Ground-state bootstrap of three planar rotors with chiral coupling

The angles φⱼ have period 2π, and nⱼ = −i ∂/∂φⱼ has no cut-off. H = n₁² + n₂² + 2n₃² + V, with
  V = 6 sin(φ₁ − φ₃) + 6 sin(φ₁ − φ₂) + 2 cos 2φ₂ − cos 2φ₃.
Bound the ground energy E₀ on both sides.

Bounds are rounded outwards (lower ones down, upper ones up). Gaps and growth factors come from the printed numbers.

The ground state is invariant under (φ₁, φ₂, φ₃) → (−φ₁, −φ₂ + π, −φ₃ + π) and (φ₁, φ₂, φ₃) → (φ₁ + π, φ₂ + π, φ₃ + π). For an angle θ, write i[H, θ] = 2κm with [θ, m] = i, and V′ = i[m, V]. The stationarity of m sin tθ is the recursion 2κt⟨m cos tθ m⟩ = ⟨V′ sin tθ⟩ − ½κt³⟨cos tθ⟩. For instance, at t = 1:
  θ = φ₁ − φ₃: κ = 3, m = (n₁ − 2n₃)/3, V′ = (18 cos(φ₁ − φ₃) + 6 cos(φ₁ − φ₂) − 4 sin 2φ₃)/3
    ⟨m cos θ m⟩ = (4⟨cos(φ₁ + φ₃)⟩ − 9⟨cos(φ₁ − φ₃)⟩ + 6⟨sin(φ₂ − φ₃)⟩ + 18⟨sin(2φ₁ − 2φ₃)⟩ + 6⟨sin(2φ₁ − φ₂ − φ₃)⟩ − 4⟨cos(φ₁ − 3φ₃)⟩)/36
  θ = φ₁ − φ₂: κ = 2, m = 0.5n₁ − 0.5n₂, V′ = 3 cos(φ₁ − φ₃) + 6 cos(φ₁ − φ₂) + 2 sin 2φ₂
    ⟨m cos θ m⟩ = −0.25⟨cos(φ₁ + φ₂)⟩ − 0.25⟨cos(φ₁ − φ₂)⟩ − 0.375⟨sin(φ₂ − φ₃)⟩ + 0.375⟨sin(2φ₁ − φ₂ − φ₃)⟩ + 0.75⟨sin(2φ₁ − 2φ₂)⟩ + 0.25⟨cos(φ₁ − 3φ₂)⟩
  θ = 2φ₂: κ = 4, m = 0.5n₂, V′ = −3 cos(φ₁ − φ₂) − 2 sin 2φ₂
    ⟨m cos θ m⟩ = (−2 − 3⟨sin(φ₁ + φ₂)⟩ − 4⟨cos 2φ₂⟩ + 3⟨sin(φ₁ − 3φ₂)⟩ + 2⟨cos 4φ₂⟩)/16

For a real periodic F, H is the local energy ε = (H exp F)/exp F plus a positive form in the operators ∂ⱼ − ∂ⱼF. Take
  F = −0.8 sin(φ₁ − φ₃) − 0.8 sin(φ₁ − φ₂) − 0.3 cos 2φ₂ + 0.1 cos 2φ₃
  ∂₁F = −0.8 cos(φ₁ − φ₃) − 0.8 cos(φ₁ − φ₂)
  ∂₂F = 0.8 cos(φ₁ − φ₂) + 0.6 sin 2φ₂
  ∂₃F = 0.8 cos(φ₁ − φ₃) − 0.2 sin 2φ₃
  ε = −1.82 − 0.48 sin(φ₁ + φ₂) + 0.32 sin(φ₁ + φ₃) + 3.6 sin(φ₁ − φ₃) + 4.4 sin(φ₁ − φ₂) + 0.8 cos 2φ₂ − 0.64 cos(φ₂ − φ₃) − 0.2 cos 2φ₃ − 0.96 cos(2φ₁ − 2φ₃) − 0.64 cos(2φ₁ − φ₂ − φ₃) − 0.64 cos(2φ₁ − 2φ₂) − 0.32 sin(φ₁ − 3φ₃) + 0.48 sin(φ₁ − 3φ₂) + 0.18 cos 4φ₂ + 0.04 cos 4φ₃
A sum of squares proves ε ≥ −8.9, so E₀ ≥ −8.9.

At level L, an operator O combines products of up to L of V's exponentials, and of up to L − 1 with one nⱼ. Every state has ⟨O†O⟩ ≥ 0, and the ground state is stationary and has ⟨O†[H, O]⟩ ≥ 0 too. The least and greatest ⟨H⟩ that they allow bound E₀, by exactly checked semidefinite duals. The gap is from the lower bound to the best trial energy, relative to the zero-point energy, E₀ − min V ≈ 5.87.

L | operators | lower, from ⟨O†O⟩ alone | lower | upper | gap | seconds
1 | 12 | −8.89 | −8.63 | none | 0.19 | 0.09
2 | 68 | −7.549 | −7.512 | −4.20 | 0.0043 | 12

Trial states give E₀ ≤ −6.69 (a product state) and E₀ ≤ −7.487 (all |nⱼ| ≤ 9). With constraints left out at level 2:

restriction | lower | distance from the best trial energy grows by
no new operator uses φ₁ − φ₃ | −7.70 | ×8.5
no new operator uses 2φ₂ | −7.61 | ×4.9
no new operator uses 2φ₃ | −7.538 | ×2.0

The constraints bound other means too. The last two columns are uncertified.

mean of | certified at level 2, with ⟨H⟩ ≤ the trial energy | an optimum of ⟨O†O⟩ ≥ 0 at level 1 | product state
sin(φ₁ − φ₂) | [−0.804, −0.790] | −0.81 | −0.79
sin(φ₁ − φ₃) | [−0.744, −0.723] | −0.77 | −0.65
cos 2φ₂ | [−0.54, −0.41] | −0.61 | −0.64
cos 2φ₃ | [−0.095, −0.020] | 0.50 | −0.29

The mean of −cos 2φ₃ is provably positive, so that term is frustrated. The harmonic approximation min V + ½Σω, with min V ≈ −13.354 and ω ≈ 2.17, 5.08, 6.65, gives −6.404, which is provably too high.